Choosing moments to bound the energy of a seven-site cluster with 12 bonds in the attractive Hubbard model

The seven sites have one orbital each, and the 12 bonds are 1–2–…–7, 1–7, 2–5, 2–7, 3–5, 3–6 and 4–7. The Hamiltonian is H = −t Σ hᵢⱼ + U Σ nᵢ↑nᵢ↓, where hᵢⱼ = Σσ (c†ᵢσ cⱼσ + h.c.) hops along a bond. Here t = 1 and U = −4, so energies are in units of t.

E₀ is the lowest energy of this finite lattice model with five electrons. Which of 10 families of constraints raise a lower bound on it most cheaply?

Bounds are rounded outwards (lower ones down, upper ones up), and in the table of candidates, shares between 1.5% and 2% are rounded down. Unless stated otherwise, gaps and percentages come from the printed numbers.

The one-electron levels are −3.557, −1.222, −0.141, 0, 1, 1.201 and 2.719, so five free electrons leave an open shell, with one in the orbital at −0.141, at a total of −9.70. With the interaction, the best determinant found gives E₀ ≤ −13.534, and a Lanczos vector of spin 1/2 over 735 determinants gives E₀ ≤ −14.458. Their difference, 0.924, serves as the correlation energy.

A ground state chosen with total Sᶻ = ½ makes the matrix ⟨A†B⟩ positive semidefinite for A, B in any list of operators, and has ⟨A†(Σnᵢ − 5)⟩ = ⟨A†(Sᶻ − ½)⟩ = 0, so the least ⟨H⟩ under these conditions is a lower bound. The first list has 1, cᵢσ, nᵢ, nᵢ↑nᵢ↓, cᵢ↑cᵢ↓, the spins Sᵢ and their adjoints. Averaging over the four permutations of the sites that preserve H leaves 165 unknown moments, and the bound is −17.700, which up to rounding is the free value plus U for two pairs. No state has the optimal moments found. They make site 1 empty, single and double with probabilities p₀ = 0.544, p₁ = 0.017 and p₂ = 0.439, for which Cauchy–Schwarz limits √(⟨h₁₂⟩² + ⟨h₁₇⟩²) to √(8p₁)(√p₀ + √p₂) = 0.52, yet they have √(1.299² + 1.315²) = 1.85.

At site 4 the equations of motion are
  [c₄↑, H] = −c₃↑ − c₅↑ − c₇↑ − 4n₄↓c₄↑,
  [n₄↓c₄↑, H] = −4n₄↓c₄↑ − (n₄↓c₃↑ − S⁻₄c₃↓ + c†₃↓c₄↑c₄↓) − (n₄↓c₅↑ − S⁻₄c₅↓ + c†₅↓c₄↑c₄↓) − (n₄↓c₇↑ − S⁻₄c₇↓ + c†₇↓c₄↑c₄↓).
They suggest some of these 10 candidates, each taken together with adjoints, spin-rotated images and i ↔ j:
- Hubbard operators: nᵢ↓cᵢ↑ on the 7 sites
- hops: Σσ c†ᵢσ cⱼσ on the 12 bonds
- singlet pairs: cᵢ↑cⱼ↓ − cᵢ↓cⱼ↑ on the 12 bonds
- spin-dressed electrons: Sᶻᵢcⱼ↑ + S⁻ᵢcⱼ↓ on the 12 bonds
- charge-dressed electrons: nᵢcⱼ↑ on the 12 bonds
- pair-dressed holes: c†ⱼ↓cᵢ↑cᵢ↓ on the 12 bonds
- spin-3/2 operators: S⁺ᵢcⱼ↓ on the 12 bonds
- distant hops: c†ᵢσ cₖσ′ on the 9 pairs i, k two bonds apart
- two-site density matrices: ρ ⪰ 0 on the 12 bonds
- stationarity conditions: ⟨[H, A†B]⟩ = 0, true of any eigenstate, for A and B of the form cᵢ↑ or nᵢ↓cᵢ↑

Each round tries every candidate left. The table gives the share of the remaining gap that it closes, and in brackets the moments that it adds. Of those that close at least 2% and a third of the round's largest share, the best per added moment is kept. A row ends when its family is kept. We stop after six rounds. Figures for sets whose bounds aren't printed use unrounded values.

candidate | round 1 | round 2 | round 3 | round 4 | round 5 | round 6
Hubbard operators | 72% (68) | 58% (28)
hops | 37% (156) | 11% (130) | 1% (130) | 1% (102) | 1% (87) | 1% (51)
singlet pairs | 0% (67) | 5% (54) | 0.5% (54) | 0% (54) | 0.3% (33) | 0.2% (18)
spin-dressed electrons | 46% (337) | 12% (297) | 17% (381) | 20% (555) | 27% (725)
charge-dressed electrons | 0% (304) | 9% (264) | 28% (336)
pair-dressed holes | 0% (272) | 15% (246) | 22% (342) | 52% (474)
spin-3/2 operators | 3% (496) | 10% (462) | 7% (546) | 11% (720) | 12% (890) | 22% (777)
distant hops | 1.7% (280) | 8% (280) | 3% (262) | 5% (214) | 3% (214) | 1.7% (176)
two-site density matrices | 46% (40)
stationarity conditions | 0% (84) | 3% (72) | 2% (63) | 1% (63) | 1.5% (63) | 12% (0)

round | added | moments | largest block | seconds for the kept set | E₀ ≥ | gap/correlation energy
1 | two-site density matrices | 205 | 14 | 0.1 | −16.213 | 190%
2 | Hubbard operators | 233 | 14 | 0.1 | −15.200 | 80%
3 | charge-dressed electrons | 569 | 23 | 0.3 | −14.992 | 58%
4 | pair-dressed holes | 1043 | 36 | 1.2 | −14.714 | 28%
5 | spin-dressed electrons | 1768 | 49 | 2.7 | −14.644 | 20%
6 | stationarity conditions | 1768 | 49 | 3.5 | −14.622 | 18%

The pair-dressed holes work together with the two-site density matrices: they raise the bound by under 0.001 in round 1, but by 0.269 in round 2. Once the two-site density matrices are in, the gain from spin-dressed electrons falls from 1.499 to 0.218. Leaving one family out of the final set multiplies its gap by 1.00 (two-site density matrices), 5.8 (Hubbard operators), 2.3 (charge-dressed electrons), 2.5 (pair-dressed holes), 1.55 (spin-dressed electrons) and 1.13 (stationarity conditions).

Here are some uncertified moments of the optima found, beside the symmetry-averaged trial state's. Some spin correlations are left out.

moment | round 1 | round 2 | round 6 | trial state
⟨n₁⟩ | 0.848 | 0.721 | 0.863 | 0.916
⟨n₂⟩ | 0.821 | 0.847 | 0.803 | 0.749
⟨n₃⟩ | 0.683 | 0.582 | 0.631 | 0.686
⟨n₄⟩ | 0.500 | 0.695 | 0.565 | 0.467
⟨n₇⟩ | 0.966 | 0.878 | 0.942 | 1.028
⟨n₁↑n₁↓⟩ | 0.297 | 0.236 | 0.295 | 0.306
⟨n₂↑n₂↓⟩ | 0.284 | 0.291 | 0.241 | 0.195
⟨n₃↑n₃↓⟩ | 0.240 | 0.161 | 0.173 | 0.193
⟨n₄↑n₄↓⟩ | 0.185 | 0.266 | 0.170 | 0.118
⟨n₇↑n₇↓⟩ | 0.356 | 0.270 | 0.298 | 0.325
⟨h₁₂⟩ | 1.083 | 1.031 | 1.062 | 1.102
⟨h₁₇⟩ | 1.101 | 0.989 | 1.020 | 1.103
⟨h₂₃⟩ | 0.728 | 0.575 | 0.560 | 0.555
⟨h₂₇⟩ | 0.504 | 0.625 | 0.600 | 0.571
⟨h₃₄⟩ | 0.585 | 0.647 | 0.629 | 0.621
⟨h₃₅⟩ | 1.042 | 1.002 | 1.089 | 1.197
⟨h₄₇⟩ | 0.775 | 0.605 | 0.569 | 0.550
⟨S₁·S₂⟩ | – | – | −0.060 | −0.062
⟨S₁·S₇⟩ | – | – | −0.054 | −0.060
⟨S₂·S₃⟩ | – | – | −0.019 | −0.020
⟨S₂·S₇⟩ | – | – | −0.021 | −0.015
⟨S₃·S₄⟩ | – | – | −0.028 | −0.027
⟨S₃·S₅⟩ | – | – | −0.074 | −0.084

With the multipliers checked in interval arithmetic, the families kept give −14.622 ≤ E₀ ≤ −14.458. For other values of U, here is the bracket with the first list and Hubbard operators, and the share of it that one more family closes.

U | −8 | −2 | 1 | 2 | 4 | 8 | 16
E₀ ≤ | −20.955 | −11.803 | −8.880 | −8.285 | −7.472 | −6.554 | −5.788
E₀ ≥ | −22.521 | −12.133 | −8.992 | −8.575 | −8.092 | −7.575 | −7.094
hops | 0% | 0% | 0% | 0.2% | 0.3% | <0.1% | 0%
singlet pairs | 0% | 0% | 0% | 0.1% | 0.4% | 0.1% | <0.1%
spin-dressed electrons | 15% | 26% | 66% | 68% | 71% | 69% | 66%
charge-dressed electrons | 34% | 45% | 44% | 38% | 36% | 34% | 35%
pair-dressed holes | 26% | 39% | 38% | 27% | 16% | 10% | 7%
spin-3/2 operators | 4% | 6% | 11% | 5% | 4% | 3% | 3%
distant hops | 1% | 0% | 0% | 0% | 0.3% | 1% | 1%
two-site density matrices | 20% | 14% | 7% | 13% | 22% | 25% | 28%
stationarity conditions | 2% | 2% | 4% | 4% | 6% | 5% | 3%